# A lower bound for every wave function made of electron pairs in fixed orbitals: two C–H σ bonds of dimethoxymethane

Dimethoxymethane (C₃H₈O₂, SMILES COCOC, with its heavy atoms numbered from the left). Bond lengths in Å: C5–H12 1.10; C5–H13 1.09. We keep 4 electrons in 4 localized RHF/6-31G orbitals, and freeze the other 38. Filled in the mean field: 1 = σ(C5–H12), 2 = σ(C5–H13). Empty: 3 = σ*(C5–H13), 4 = σ*(C5–H12).

H = Σ h_pq E_pq + ½ Σ (pq|rs) (E_pq E_rs − δ_qr E_ps), where E_pq = a†_p↑ a_q↑ + a†_p↓ a_q↓. It is defined by these rounded integrals, in units of 10 millihartree, with h_pq = h_qp and (pq|rs) = (qp|rs) = (rs|pq). Any others are zero.
h11 = −217, h22 = −217, h33 = −128, h44 = −130, h12 = −15, h13 = −6, h14 = −17, h23 = −17, h24 = −6, h34 = −4
(11|11) = 69, (11|22) = 41, (11|33) = 41, (11|44) = 63, (22|22) = 69, (22|33) = 64, (22|44) = 42, (33|33) = 63, (33|44) = 42, (44|44) = 63
(12|12) = 2, (13|13) = 2, (14|14) = 16, (23|23) = 16, (24|24) = 2, (34|34) = 2
(11|12) = 2, (11|13) = 1, (11|23) = 10, (11|24) = 3, (11|34) = 1, (22|12) = 2, (22|13) = 3, (22|14) = 10, (22|24) = 1, (22|34) = 1, (33|12) = 1, (33|13) = 2, (33|14) = 10, (33|23) = −2, (44|12) = 1, (44|14) = −1, (44|23) = 10, (44|24) = 2
(12|13) = 2, (12|14) = 1, (12|23) = 1, (12|24) = 2, (12|34) = 2, (13|23) = −1, (13|24) = 1, (13|34) = 2, (14|23) = 4, (14|24) = −1, (14|34) = −1, (23|34) = −1, (24|34) = 2

Proved bounds are rounded outwards, the gaps between them come from the printed numbers, and a number after “at most” is rounded up. Means, estimates and other approximate numbers below are rounded one at a time, so a list of them can miss its exact total in the last digit, and one that shows as zero may just be small.

Let E be the lowest energy of 4 electrons among states in which each of these orbitals is either empty or doubly occupied (seniority zero). They include perfect pairing, the antisymmetrized geminal power and pair coupled cluster in these orbitals, so a lower bound on E limits the expectation value of H in any of those wave functions.

## Pairs as hard-core bosons

Let b_p = a_p↓ a_p↑ and N_p = b_p†b_p, which is 0 or 1. The b of different orbitals commute, and b_p b_p† = 1 − N_p. On these states
H = Σ_p (2 h_pp + (pp|pp)) N_p + Σ_{p<q} (4 (pp|qq) − 2 K_pq) N_p N_q + Σ_{p<q} K_pq (b_p†b_q + b_q†b_p),
with K_pq = (pq|pq). Count departures from the mean-field state Φ by x_i = 1 − N_i for its filled orbitals and x_a = N_a for its empty ones. Then the first two sums are
D = −570 + 205 x1 + 205 x2 + 191 x3 + 187 x4 + 160 x1x2 − 160 x1x3 − 220 x1x4 − 224 x2x3 − 164 x2x4 + 164 x3x4

## A trial state

Moving a pair from i to a raises D by some Δ. If that were the only excitation, it would have the amplitude −t, with t = K/(Δ/2 + √(Δ²/4 + K²)), and would lower the energy by K t. These are the main ones.

| i → a | K | Δ | t | K t |
| --- | --- | --- | --- | --- |
| 1 → 3 | 2 | 236 | 0.008 | 0.02 |
| 1 → 4 | 16 | 172 | 0.0922 | 1.48 |
| 2 → 3 | 16 | 172 | 0.0922 | 1.48 |
| 2 → 4 | 2 | 228 | 0.009 | 0.02 |

Tuning the amplitudes numerically for the lowest energy gives
ψ = exp(−0.01 b3†b1 − 0.09 b4†b1 − 0.09 b3†b2 − 0.01 b4†b2) Φ.
Summing exactly over its 6 configurations gives ⟨x⟩ ≈ (0.008, 0.008, 0.008, 0.008). D has the mean −567.19 and the hops −5.77, both rounded up, so E ≤ −572.96.

## A nearly linear bound on D

The squares will need a positive multiple of each x, so first get rid of most of D's products. They are large, but they are nearly those of the square of the total charge. With y_i = −x_i and y_a = x_a, the sum Σ y is zero, so we may subtract (Σ λ_p y_p)(Σ y). That takes λ_p + λ_q from the coefficient of each y_p y_q, and λ_p from that of x_p, as x² = x. If every y_p y_q had the same coefficient, taking each λ to be half of it would remove them all. In general we tune the λ numerically for the best final bound, together with the bounds on the products that remain. That tuning allows the square of any combination of the b, or of the b†, and not only the simpler squares in the next section. Tuning the λ, with general squares and nothing rounded, reaches a lower bound of about −572.98 (computed, not proved). With
λ = (78, 82, 82, 82),
D = −570 + 127 x1 + 123 x2 + 109 x3 + 105 x4 − 60 x1x4 − 60 x2x3
Drop the positive products. Bound each negative one by its own x, using x_p (1 − x_q) ≥ 0:
−60 x1x4 ≥ −32 x1 − 28 x4, −60 x2x3 ≥ −28 x2 − 32 x3
That leaves
D ≥ −570 + 95 x1 + 95 x2 + 77 x3 + 77 x4

## Squares that vanish to first order

To first order in its amplitudes, a state like ψ is annihilated by B_i = b_i† + Σ_a t_ia b_a† and by B_a = b_a + Σ_i t_ia b_i. Subtract Σ z_p B_p†B_p from H. That removes the hop between i and a exactly if t_ia = K_ia/(z_i + z_a). The squares of the B also contain z_p x_p + r_p (1 − x_p), where r_p = Σ_q z_q t_pq², which we round up, and the r are what lowers the bound. A hop c between two filled or two empty orbitals becomes a square when |c| (x_p + x_q) is added, so that is taken from the x too. The z should be as large as all this allows. Subtracting μ Σ y trades the filled orbitals' coefficients against the empty ones'. The numerically tuned value μ = −9 leaves room for
z = (84.9, 84.9, 84.9, 84.9)
B1 = b1† + (2/169.8) b3† + (16/169.8) b4†
B2 = b2† + (16/169.8) b3† + (2/169.8) b4†
B3 = b3 + (2/169.8) b1 + (16/169.8) b2
B4 = b4 + (16/169.8) b1 + (2/169.8) b2

The squares' cross terms also change the hops between two filled or two empty orbitals, to c = K_pq − Σ_s z_s t_ps t_qs. The table below adds up their unrounded sizes for each orbital, and rounds up. The c are about
1.81 for 1–2, 1.81 for 3–4

| orbital | coefficient of x, with μ | z | r | sizes of its leftover hops | what is left |
| --- | --- | --- | --- | --- | --- |
| 1 | 86 | 84.9 | 0.766 | 1.82 | 0.046 |
| 2 | 86 | 84.9 | 0.766 | 1.82 | 0.046 |
| 3 | 86 | 84.9 | 0.766 | 1.82 | 0.046 |
| 4 | 86 | 84.9 | 0.766 | 1.82 | 0.046 |

No leftover is negative. Hence E ≥ −570 − 0.766 − 0.766 − 0.766 − 0.766 = −573.064.

The lower bound is at most 0.11 below the upper bound. Evaluating each nonnegative part in ψ shows where that slack lies.

| part | slack |
| --- | --- |
| the squares for the filled orbitals | 0.00 |
| the squares for the empty orbitals | 0.00 |
| the squares for the leftover hops | 0.07 |
| the products that were dropped or bounded | 0.01 |
| the leftover terms in x, and rounding | 0.00 |
| rounding of the total and of the rows above | 0.03 |

## Putting the other hops to work

A hop K between two filled or two empty orbitals was paid for by the plain square of b_p + b_q or its adjoint, which doesn't vanish on ψ. Use the square of B_p + B_q instead. It pays for part of the main hops as well, and should win back up to about K Σ_s (t_ps + t_qs)².

| hop | K | estimated gain |
| --- | --- | --- |
| 1–2 | 2 | 0.04 |
| 3–4 | 2 | 0.04 |

Do this for 1–2 and 3–4. So subtract Σ Z_pq B_p†B_q, where the matrix Z has z on its diagonal and these K off it, and is positive definite. The amplitudes must now solve Σ_j Z_ij t_ja + Σ_b t_ib Z_ba = K_ia, and r_p = Σ t_pq Z_qs t_sp. With μ = −9, take
z = (86.5, 86.5, 86.5, 86.5)
B1 = b1† + 0.0094 b3† + 0.0923 b4†
B2 = b2† + 0.0923 b3† + 0.0094 b4†
B3 = b3 + 0.0094 b1 + 0.0923 b2
B4 = b4 + 0.0923 b1 + 0.0094 b2

The squares' cross terms also change the hops between two filled or two empty orbitals, to c = K_pq − Z_pq − Σ t_ps Z_su t_uq. The table below adds up their unrounded sizes for each orbital, and rounds up. The c are about
−0.17 for 1–2, −0.17 for 3–4

| orbital | coefficient of x, with μ | z | r | sizes of its leftover hops | what is left |
| --- | --- | --- | --- | --- | --- |
| 1 | 86 | 86.5 | 0.749 | 0.17 | 0.079 |
| 2 | 86 | 86.5 | 0.749 | 0.17 | 0.079 |
| 3 | 86 | 86.5 | 0.749 | 0.17 | 0.079 |
| 4 | 86 | 86.5 | 0.749 | 0.17 | 0.079 |

No leftover is negative. Rounding the amplitudes leaves hops between filled and empty orbitals whose sizes add up to at most 0.021. Hence E ≥ −570 − 0.749 − 0.749 − 0.749 − 0.749 − 0.021 = −573.017.

The lower bound is at most 0.06 below the upper bound. Evaluating each nonnegative part in ψ shows where that slack lies.

| part | slack |
| --- | --- |
| the squares for the filled orbitals | 0.00 |
| the squares for the empty orbitals | 0.00 |
| the squares for the leftover hops | 0.00 |
| the products that were dropped or bounded | 0.01 |
| the leftover terms in x, and rounding | 0.03 |
| rounding of the total and of the rows above | 0.02 |

## Testing a natural-orbital functional

Piris's functional PNOF7 prescribes the means of x_p x_q and b_p†b_q directly, without a wave function. Pair the orbitals as 1–4 and 2–3, and let φ_p = √(⟨x_p⟩(1 − ⟨x_p⟩)). The two orbitals of a pair are excited together, with ⟨b_i†b_a⟩ = −φ_i. Orbitals of different pairs are excited independently, and yet have ⟨b_p†b_q⟩ = −φ_p φ_q. With ⟨x⟩ = 0.009 and 0.009 for the pairs, which is near its minimum, and 0 for any other orbital, its energy is about −573.09. That is below the bound, so no paired state has these means, and some part of the proof must be negative for them.

| part | value for PNOF7 |
| --- | --- |
| the squares for the filled orbitals | −0.06 |
| the squares for the empty orbitals | −0.06 |
| the squares for the leftover hops | 0.01 |
| the products that were dropped or bounded | 0.00 |
| the leftover terms in x, and rounding | 0.03 |
| rounding of the total and of the rows above | 0.01 |

## Is the true ground state paired?

Now allow any state, and let E′ be the lowest energy of all. Diagonalizing numerically gives E′ ≈ −573.308. That is below the lower bound on E, which suggests that the answer is no, but isn't a proof.

H is small enough to diagonalize numerically, so we use the ground state and its energy to choose a short trial state, allowing up to six configurations and 20 determinants in all. For an upper bound, mix these configurations, where |↑↓02⟩ means a†_1↑ a†_2↓ a†_4↑ a†_4↓ acting on the vacuum, and so on:
φ1 = |2200⟩
φ2 = |2020⟩
φ3 = |0202⟩
φ4 = |↑↑↓↓⟩ − 2|↑↓↑↓⟩ + |↑↓↓↑⟩ + |↓↑↑↓⟩ − 2|↓↑↓↑⟩ + |↓↓↑↑⟩
φ5 = |↑↓02⟩ − |↓↑02⟩
φ6 = |↑↓20⟩ − |↓↑20⟩
The determinant |2200⟩ has the energy −2·217 − 2·217 + 69 + 69 + 4·41 − 2·2 = −570. By the Slater–Condon rules, the lower triangle of ⟨φi|H + 570|φj⟩ is
φ1: 0
φ2: 16, 172
φ3: 16, 0, 172
φ4: 24, 12, 12, 2220
φ5: 2, 0, −20, 12, 348
φ6: 2, −20, 0, 12, 4, 356
Take ψ′ = 100 φ1 − 9 φ2 − 9 φ3 − φ4 − φ5 − φ6. Then ⟨ψ′|H + 570|ψ′⟩ = −32644 and ⟨ψ′|ψ′⟩ = 10178, so E′ ≤ −570 − 32644/10178 ≤ −573.20.

That is below the bound on E, so every paired wave function in these orbitals misses the true energy by at least 0.18.

## Result

So, rounding outwards, −573.02 ≤ E ≤ −572.96 is proved for this Hamiltonian. The window is 0.06 wide (about 0.60 millihartree), against the 2.96 by which the upper bound lies below the mean-field determinant. Diagonalizing in floating point gives E ≈ −572.97, which isn't part of the proof.

# The same method for two C–H σ bonds of dimethoxymethane with its C5–H13 bond stretched to 1.70 Å

Dimethoxymethane (C₃H₈O₂, SMILES COCOC, with its heavy atoms numbered from the left), with its C5–H13 bond stretched from 1.09 to 1.70 Å. Bond lengths in Å: C5–H12 1.10. We keep 4 electrons in 4 localized RHF/6-31G orbitals, and freeze the other 38. Filled in the mean field: 1 = σ(C5–H12), 2 = σ(C5–H13). Empty: 3 = σ*(C5–H13), 4 = σ*(C5–H12).

H = Σ h_pq E_pq + ½ Σ (pq|rs) (E_pq E_rs − δ_qr E_ps), where E_pq = a†_p↑ a_q↑ + a†_p↓ a_q↓. It is defined by these rounded integrals, in units of 10 millihartree, with h_pq = h_qp and (pq|rs) = (qp|rs) = (rs|pq). Any others are zero.
h11 = −211, h22 = −167, h33 = −136, h44 = −120, h12 = −10, h13 = −4, h14 = −14, h23 = −21, h24 = −4, h34 = −5
(11|11) = 70, (11|22) = 36, (11|33) = 38, (11|44) = 64, (22|22) = 52, (22|33) = 51, (22|44) = 35, (33|33) = 54, (33|44) = 38, (44|44) = 63
(12|12) = 2, (13|13) = 2, (14|14) = 16, (23|23) = 16, (24|24) = 2, (34|34) = 2
(11|14) = 1, (11|23) = 12, (11|24) = 3, (11|34) = 1, (22|12) = 3, (22|13) = 3, (22|14) = 7, (22|34) = 1, (33|12) = 2, (33|13) = 2, (33|14) = 9, (44|13) = −1, (44|14) = −1, (44|23) = 12, (44|24) = 2
(12|13) = 2, (12|14) = 2, (12|23) = 1, (12|24) = 1, (12|34) = 1, (13|14) = 1, (13|24) = 1, (13|34) = 2, (14|23) = 4, (14|24) = −1, (14|34) = −1, (23|24) = 1, (23|34) = −1, (24|34) = 2

Let E be the lowest energy of 4 electrons among states in which each of these orbitals is either empty or doubly occupied (seniority zero).

## Pairs as hard-core bosons

On these states
H = Σ_p (2 h_pp + (pp|pp)) N_p + Σ_{p<q} (4 (pp|qq) − 2 K_pq) N_p N_q + Σ_{p<q} K_pq (b_p†b_q + b_q†b_p),
with K_pq = (pq|pq). Count departures from the mean-field state Φ by x_i = 1 − N_i for its filled orbitals and x_a = N_a for its empty ones. Then the first two sums are
D = −494 + 212 x1 + 142 x2 + 102 x3 + 183 x4 + 140 x1x2 − 148 x1x3 − 224 x1x4 − 172 x2x3 − 136 x2x4 + 148 x3x4

## A trial state

| i → a | K | Δ | t | K t |
| --- | --- | --- | --- | --- |
| 1 → 3 | 2 | 166 | 0.012 | 0.02 |
| 1 → 4 | 16 | 171 | 0.0928 | 1.48 |
| 2 → 3 | 16 | 72 | 0.2122 | 3.40 |
| 2 → 4 | 2 | 189 | 0.011 | 0.02 |

Tuning the amplitudes numerically for the lowest energy gives
ψ = exp(−0.01 b3†b1 − 0.09 b4†b1 − 0.21 b3†b2 − 0.01 b4†b2) Φ.
Summing exactly over its 6 configurations gives ⟨x⟩ ≈ (0.008, 0.042, 0.042, 0.008). D has the mean −489.549 and the hops −9.346, both rounded up, so E ≤ −498.89.

## A nearly linear bound on D

With y_i = −x_i and y_a = x_a, the sum Σ y is zero, so we may subtract (Σ λ_p y_p)(Σ y). Tuning the λ, with general squares and nothing rounded, reaches a lower bound of about −498.91 (computed, not proved). With
λ = (86, 54, 64, 84),
D = −494 + 126 x1 + 88 x2 + 38 x3 + 99 x4 + 2 x1x3 − 54 x1x4 − 54 x2x3 + 2 x2x4
Keep each positive product k_ia x_i x_a whose filled and empty orbitals are joined by a hop, and drop the other positive products. Bound each negative one by its own x, using x_p (1 − x_q) ≥ 0:
−54 x1x4 ≥ −21 x1 − 33 x4, −54 x2x3 ≥ −33 x2 − 21 x3
That leaves
D ≥ −494 + 105 x1 + 55 x2 + 17 x3 + 66 x4 + 2 x1x3 + 2 x2x4

## Squares that vanish to first order

Subtract Σ z_p B_p†B_p from H. Subtract the square of b_i†b_a + t_ia too, with the weight k_ia, which uses up a kept product and costs k_ia t_ia². That removes the hop between i and a exactly if t_ia = K_ia/(z_i + z_a + k_ia). The numerically tuned value μ = −19 leaves room for
z = (85, 36, 36, 84)
B1 = b1† + (2/123) b3† + (16/169) b4†
B2 = b2† + (16/72) b3† + (2/122) b4†
B3 = b3 + (2/123) b1 + (16/72) b2
B4 = b4 + (16/169) b1 + (2/122) b2

The squares' cross terms also change the hops between two filled or two empty orbitals, to c = K_pq − Σ_s z_s t_ps t_qs. The table below adds up their unrounded sizes for each orbital, and rounds up. The c are about
1.74 for 1–2, 1.74 for 3–4

| orbital | coefficient of x, with μ | z | r | sizes of its leftover hops | what is left |
| --- | --- | --- | --- | --- | --- |
| 1 | 86 | 85 | 0.763 | 1.74 | 0.023 |
| 2 | 36 | 36 | 1.801 | 1.74 | 0.061 |
| 3 | 36 | 36 | 1.801 | 1.74 | 0.061 |
| 4 | 85 | 84 | 0.772 | 1.74 | 0.032 |

No leftover is negative. The terms k t² add up to at most 0.002. Hence E ≥ −494 − 0.763 − 1.801 − 1.801 − 0.772 − 0.002 = −499.139.

The lower bound is at most 0.25 below the upper bound.

| part | slack |
| --- | --- |
| the squares for the filled orbitals | 0.01 |
| the squares for the empty orbitals | 0.01 |
| the squares for the leftover hops | 0.20 |
| the squares of the b_i†b_a + t | 0.00 |
| the products that were dropped or bounded | 0.01 |
| the leftover terms in x, and rounding | 0.01 |
| rounding of the total and of the rows above | 0.01 |

## Putting the other hops to work

A hop K between two filled or two empty orbitals was paid for by the plain square of b_p + b_q or its adjoint, which doesn't vanish on ψ. Use the square of B_p + B_q instead.

| hop | K | estimated gain |
| --- | --- | --- |
| 1–2 | 2 | 0.14 |
| 3–4 | 2 | 0.14 |

Do this for 1–2 and 3–4. So subtract Σ Z_pq B_p†B_q, where the matrix Z has z on its diagonal and these K off it, and is positive definite. The amplitudes must now solve Σ_j Z_ij t_ja + Σ_b t_ib Z_ba + k_ia t_ia = K_ia, and r_p = Σ t_pq Z_qs t_sp. With μ = −19, take
z = (86.5, 37.4, 37.4, 85.5)
B1 = b1† + 0.011 b3† + 0.0928 b4†
B2 = b2† + 0.2133 b3† + 0.0111 b4†
B3 = b3 + 0.011 b1 + 0.2133 b2
B4 = b4 + 0.0928 b1 + 0.0111 b2

The squares' cross terms also change the hops between two filled or two empty orbitals, to c = K_pq − Z_pq − Σ t_ps Z_su t_uq. The table below adds up their unrounded sizes for each orbital, and rounds up. The c are about
−0.22 for 1–2, −0.22 for 3–4

| orbital | coefficient of x, with μ | z | r | sizes of its leftover hops | what is left |
| --- | --- | --- | --- | --- | --- |
| 1 | 86 | 86.5 | 0.745 | 0.22 | 0.025 |
| 2 | 36 | 37.4 | 1.722 | 0.22 | 0.102 |
| 3 | 36 | 37.4 | 1.722 | 0.22 | 0.102 |
| 4 | 85 | 85.5 | 0.754 | 0.22 | 0.034 |

No leftover is negative. Rounding the amplitudes leaves hops between filled and empty orbitals whose sizes add up to at most 0.012. The terms k t² add up to at most 0.001. Hence E ≥ −494 − 0.745 − 1.722 − 1.722 − 0.754 − 0.012 − 0.001 = −498.956.

The lower bound is at most 0.07 below the upper bound.

| part | slack |
| --- | --- |
| the squares for the filled orbitals | 0.00 |
| the squares for the empty orbitals | 0.00 |
| the squares for the leftover hops | 0.02 |
| the squares of the b_i†b_a + t | 0.00 |
| the products that were dropped or bounded | 0.01 |
| the leftover terms in x, and rounding | 0.02 |
| rounding of the total and of the rows above | 0.02 |

## Testing a natural-orbital functional

Piris's functional PNOF7 prescribes the means of x_p x_q and b_p†b_q directly, without a wave function. Pair the orbitals as 1–4 and 2–3, and let φ_p = √(⟨x_p⟩(1 − ⟨x_p⟩)). With ⟨x⟩ = 0.01 and 0.047 for the pairs, which is near its minimum, and 0 for any other orbital, its energy is about −499.20. That is below the bound, so no paired state has these means, and some part of the proof must be negative for them.

| part | value for PNOF7 |
| --- | --- |
| the squares for the filled orbitals | −0.16 |
| the squares for the empty orbitals | −0.15 |
| the squares for the leftover hops | 0.04 |
| the squares of the b_i†b_a + t | 0.00 |
| the products that were dropped or bounded | 0.00 |
| the leftover terms in x, and rounding | 0.03 |

## Is the true ground state paired?

Now allow any state, and let E′ be the lowest energy of all. Diagonalizing numerically gives E′ ≈ −499.288. That is below the lower bound on E, which suggests that the answer is no, but isn't a proof.

H is small enough to diagonalize numerically, so we use the ground state and its energy to choose a short trial state, allowing up to six configurations and 20 determinants in all. For an upper bound, mix these configurations, where |↑2↓0⟩ means a†_1↑ a†_2↑ a†_2↓ a†_3↓ acting on the vacuum, and so on:
φ1 = |2200⟩
φ2 = |2020⟩
φ3 = |0202⟩
φ4 = |↑↑↓↓⟩ − 2|↑↓↑↓⟩ + |↑↓↓↑⟩ + |↓↑↑↓⟩ − 2|↓↑↓↑⟩ + |↓↓↑↑⟩
φ5 = |0022⟩
φ6 = |↑2↓0⟩ − |↓2↑0⟩
The determinant |2200⟩ has the energy −2·211 − 2·167 + 70 + 52 + 4·36 − 2·2 = −494. By the Slater–Condon rules, the lower triangle of ⟨φi|H + 494|φj⟩ is
φ1: 0
φ2: 16, 72
φ3: 16, 0, 171
φ4: 24, 18, 18, 1632
φ5: 0, 16, 16, 24, 247
φ6: 2, −2, −2, −18, 0, 122
Take ψ′ = 100 φ1 − 21 φ2 − 9 φ3 − φ4 + 2 φ5 − 2 φ6. Then ⟨ψ′|H + 494|ψ′⟩ = −54137 and ⟨ψ′|ψ′⟩ = 10546, so E′ ≤ −494 − 54137/10546 ≤ −499.13.

That is below the bound on E, so every paired wave function in these orbitals misses the true energy by at least 0.17.

## Result

So, rounding outwards, −498.96 ≤ E ≤ −498.89 is proved for this Hamiltonian. The window is 0.07 wide (about 0.70 millihartree), against the 4.89 by which the upper bound lies below the mean-field determinant. Diagonalizing in floating point gives E ≈ −498.90, which isn't part of the proof.

# The same method for two C–H σ bonds of dimethoxymethane with its C5–H13 bond stretched to 2.40 Å

Dimethoxymethane (C₃H₈O₂, SMILES COCOC, with its heavy atoms numbered from the left), with its C5–H13 bond stretched from 1.09 to 2.40 Å. Bond lengths in Å: C5–H12 1.10. We keep 4 electrons in 4 localized RHF/6-31G orbitals, and freeze the other 38. Filled in the mean field: 1 = σ(C5–H12), 2 = σ(C5–H13). Empty: 3 = σ*(C5–H13), 4 = σ*(C5–H12).

H = Σ h_pq E_pq + ½ Σ (pq|rs) (E_pq E_rs − δ_qr E_ps), where E_pq = a†_p↑ a_q↑ + a†_p↓ a_q↓. It is defined by these rounded integrals, in units of 10 millihartree, with h_pq = h_qp and (pq|rs) = (qp|rs) = (rs|pq). Any others are zero.
h11 = −205, h22 = −136, h33 = −130, h44 = −113, h12 = −3, h13 = −3, h14 = −11, h23 = −23, h24 = −4, h34 = −5
(11|11) = 70, (11|22) = 31, (11|33) = 36, (11|44) = 64, (22|22) = 42, (22|33) = 43, (22|44) = 30, (33|33) = 46, (33|44) = 35, (44|44) = 63
(12|12) = 2, (13|13) = 2, (14|14) = 16, (23|23) = 17, (24|24) = 1, (34|34) = 2
(11|12) = −1, (11|13) = −1, (11|14) = 1, (11|23) = 13, (11|24) = 3, (22|12) = 2, (22|13) = 2, (22|14) = 5, (22|23) = −2, (22|24) = −1, (22|34) = 1, (33|12) = 2, (33|13) = 2, (33|14) = 8, (33|23) = 2, (33|24) = −1, (44|12) = −2, (44|13) = −1, (44|14) = −1, (44|23) = 13, (44|24) = 3, (44|34) = −1
(12|13) = 2, (12|14) = 2, (12|23) = 1, (12|24) = 1, (12|34) = 1, (13|14) = 1, (13|23) = 1, (13|24) = 1, (13|34) = 2, (14|23) = 4, (14|24) = −1, (14|34) = −1, (23|24) = 1, (23|34) = −1, (24|34) = 1

Let E be the lowest energy of 4 electrons among states in which each of these orbitals is either empty or doubly occupied (seniority zero).

## Pairs as hard-core bosons

On these states
H = Σ_p (2 h_pp + (pp|pp)) N_p + Σ_{p<q} (4 (pp|qq) − 2 K_pq) N_p N_q + Σ_{p<q} K_pq (b_p†b_q + b_q†b_p),
with K_pq = (pq|pq). Count departures from the mean-field state Φ by x_i = 1 − N_i for its filled orbitals and x_a = N_a for its empty ones. Then the first two sums are
D = −450 + 220 x1 + 110 x2 + 64 x3 + 179 x4 + 120 x1x2 − 140 x1x3 − 224 x1x4 − 138 x2x3 − 118 x2x4 + 136 x3x4

## A trial state

| i → a | K | Δ | t | K t |
| --- | --- | --- | --- | --- |
| 1 → 3 | 2 | 144 | 0.014 | 0.03 |
| 1 → 4 | 16 | 175 | 0.0907 | 1.45 |
| 2 → 3 | 17 | 36 | 0.3976 | 6.76 |
| 2 → 4 | 1 | 171 | 0.006 | 0.01 |

Tuning the amplitudes numerically for the lowest energy gives
ψ = exp(−0.01 b3†b1 − 0.09 b4†b1 − 0.4 b3†b2) Φ.
Summing exactly over its 5 configurations gives ⟨x⟩ ≈ (0.008, 0.138, 0.138, 0.008). D has the mean −443.618 and the hops −14.597, both rounded up, so E ≤ −458.21.

## A nearly linear bound on D

With y_i = −x_i and y_a = x_a, the sum Σ y is zero, so we may subtract (Σ λ_p y_p)(Σ y). Tuning the λ, with general squares and nothing rounded, reaches a lower bound of about −458.23 (computed, not proved). With
λ = (87, 33, 53, 85),
D = −450 + 133 x1 + 77 x2 + 11 x3 + 94 x4 − 52 x1x4 − 52 x2x3 − 2 x3x4
Drop the positive products. Bound each negative one by its own x, using x_p (1 − x_q) ≥ 0:
−52 x1x4 ≥ −52 x4, −52 x2x3 ≥ −52 x2, −2 x3x4 ≥ −2 x4
That leaves
D ≥ −450 + 133 x1 + 25 x2 + 11 x3 + 40 x4

## Squares that vanish to first order

Subtract Σ z_p B_p†B_p from H. That removes the hop between i and a exactly if t_ia = K_ia/(z_i + z_a). The numerically tuned value μ = −7 leaves room for
z = (124.5, 19.8, 19.9, 46.3)
B1 = b1† + (2/144.4) b3† + (16/170.8) b4†
B2 = b2† + (17/39.7) b3† + (1/66.1) b4†
B3 = b3 + (2/144.4) b1 + (17/39.7) b2
B4 = b4 + (16/170.8) b1 + (1/66.1) b2

The squares' cross terms also change the hops between two filled or two empty orbitals, to c = K_pq − Σ_s z_s t_ps t_qs. The table below adds up their unrounded sizes for each orbital, and rounds up. The c are about
1.82 for 1–2, 1.71 for 3–4

| orbital | coefficient of x, with μ | z | r | sizes of its leftover hops | what is left |
| --- | --- | --- | --- | --- | --- |
| 1 | 126 | 124.5 | 0.411 | 1.82 | 0.091 |
| 2 | 18 | 19.8 | 3.66 | 1.82 | 0.04 |
| 3 | 18 | 19.9 | 3.655 | 1.72 | 0.035 |
| 4 | 47 | 46.3 | 1.098 | 1.72 | 0.078 |

No leftover is negative. Hence E ≥ −450 − 0.411 − 3.66 − 3.655 − 1.098 = −458.824.

The lower bound is at most 0.62 below the upper bound.

| part | slack |
| --- | --- |
| the squares for the filled orbitals | 0.02 |
| the squares for the empty orbitals | 0.03 |
| the squares for the leftover hops | 0.53 |
| the products that were dropped or bounded | 0.01 |
| the leftover terms in x, and rounding | 0.02 |
| rounding of the total and of the rows above | 0.01 |

## Putting the other hops to work

A hop K between two filled or two empty orbitals was paid for by the plain square of b_p + b_q or its adjoint, which doesn't vanish on ψ. Use the square of B_p + B_q instead.

| hop | K | estimated gain |
| --- | --- | --- |
| 1–2 | 2 | 0.41 |
| 3–4 | 2 | 0.42 |

Do this for 1–2 and 3–4. So subtract Σ Z_pq B_p†B_q, where the matrix Z has z on its diagonal and these K off it, and is positive definite. The amplitudes must now solve Σ_j Z_ij t_ja + Σ_b t_ib Z_ba = K_ia, and r_p = Σ t_pq Z_qs t_sp. With μ = −7, take
z = (126.2, 21.2, 21.2, 47.8)
B1 = b1† + 0.0069 b3† + 0.0919 b4†
B2 = b2† + 0.4006 b3† + 0.0002 b4†
B3 = b3 + 0.0069 b1 + 0.4006 b2
B4 = b4 + 0.0919 b1 + 0.0002 b2

The squares' cross terms also change the hops between two filled or two empty orbitals, to c = K_pq − Z_pq − Σ t_ps Z_su t_uq. The table below adds up their unrounded sizes for each orbital, and rounds up. The c are about
−0.13 for 1–2, −0.16 for 3–4

| orbital | coefficient of x, with μ | z | r | sizes of its leftover hops | what is left |
| --- | --- | --- | --- | --- | --- |
| 1 | 126 | 126.2 | 0.408 | 0.14 | 0.068 |
| 2 | 18 | 21.2 | 3.403 | 0.14 | 0.063 |
| 3 | 18 | 21.2 | 3.42 | 0.16 | 0.06 |
| 4 | 47 | 47.8 | 1.066 | 0.16 | 0.106 |

No leftover is negative. Rounding the amplitudes leaves hops between filled and empty orbitals whose sizes add up to at most 0.009. Hence E ≥ −450 − 0.408 − 3.403 − 3.42 − 1.066 − 0.009 = −458.306.

The lower bound is at most 0.10 below the upper bound.

| part | slack |
| --- | --- |
| the squares for the filled orbitals | 0.00 |
| the squares for the empty orbitals | 0.00 |
| the squares for the leftover hops | 0.04 |
| the products that were dropped or bounded | 0.01 |
| the leftover terms in x, and rounding | 0.03 |
| rounding of the total and of the rows above | 0.02 |

## Testing a natural-orbital functional

Piris's functional PNOF7 prescribes the means of x_p x_q and b_p†b_q directly, without a wave function. Pair the orbitals as 1–4 and 2–3, and let φ_p = √(⟨x_p⟩(1 − ⟨x_p⟩)). With ⟨x⟩ = 0.011 and 0.144 for the pairs, which is near its minimum, and 0 for any other orbital, its energy is about −458.68. That is below the bound, so no paired state has these means, and some part of the proof must be negative for them.

| part | value for PNOF7 |
| --- | --- |
| the squares for the filled orbitals | −0.26 |
| the squares for the empty orbitals | −0.23 |
| the squares for the leftover hops | 0.07 |
| the products that were dropped or bounded | 0.02 |
| the leftover terms in x, and rounding | 0.03 |

## Is the true ground state paired?

Now allow any state, and let E′ be the lowest energy of all. Diagonalizing numerically gives E′ ≈ −458.887. That is below the lower bound on E, which suggests that the answer is no, but isn't a proof.

H is small enough to diagonalize numerically, so we use the ground state and its energy to choose a short trial state, allowing up to six configurations and 20 determinants in all. For an upper bound, mix these configurations, where |20↑↓⟩ means a†_1↑ a†_1↓ a†_3↑ a†_4↓ acting on the vacuum, and so on:
φ1 = |2200⟩
φ2 = |2020⟩
φ3 = |0202⟩
φ4 = |0022⟩
φ5 = |20↑↓⟩ − |20↓↑⟩
φ6 = |2↑↓0⟩ − |2↓↑0⟩
The determinant |2200⟩ has the energy −2·205 − 2·136 + 70 + 42 + 4·31 − 2·2 = −450. By the Slater–Condon rules, the lower triangle of ⟨φi|H + 450|φj⟩ is
φ1: 0
φ2: 17, 36
φ3: 16, 0, 175
φ4: 0, 16, 17, 209
φ5: 2, −12, 0, −2, 172
φ6: −2, 6, 0, 0, −4, 68
Take ψ′ = 50 φ1 − 21 φ2 − 5 φ3 + 2 φ4 − 2 φ5 + 3 φ6. Then ⟨ψ′|H + 450|ψ′⟩ = −25697 and ⟨ψ′|ψ′⟩ = 2996, so E′ ≤ −450 − 25697/2996 ≤ −458.57.

That is below the bound on E, so every paired wave function in these orbitals misses the true energy by at least 0.26.

## Result

So, rounding outwards, −458.31 ≤ E ≤ −458.21 is proved for this Hamiltonian. The window is 0.10 wide (about 1.0 millihartree), against the 8.21 by which the upper bound lies below the mean-field determinant. Diagonalizing in floating point gives E ≈ −458.22, which isn't part of the proof.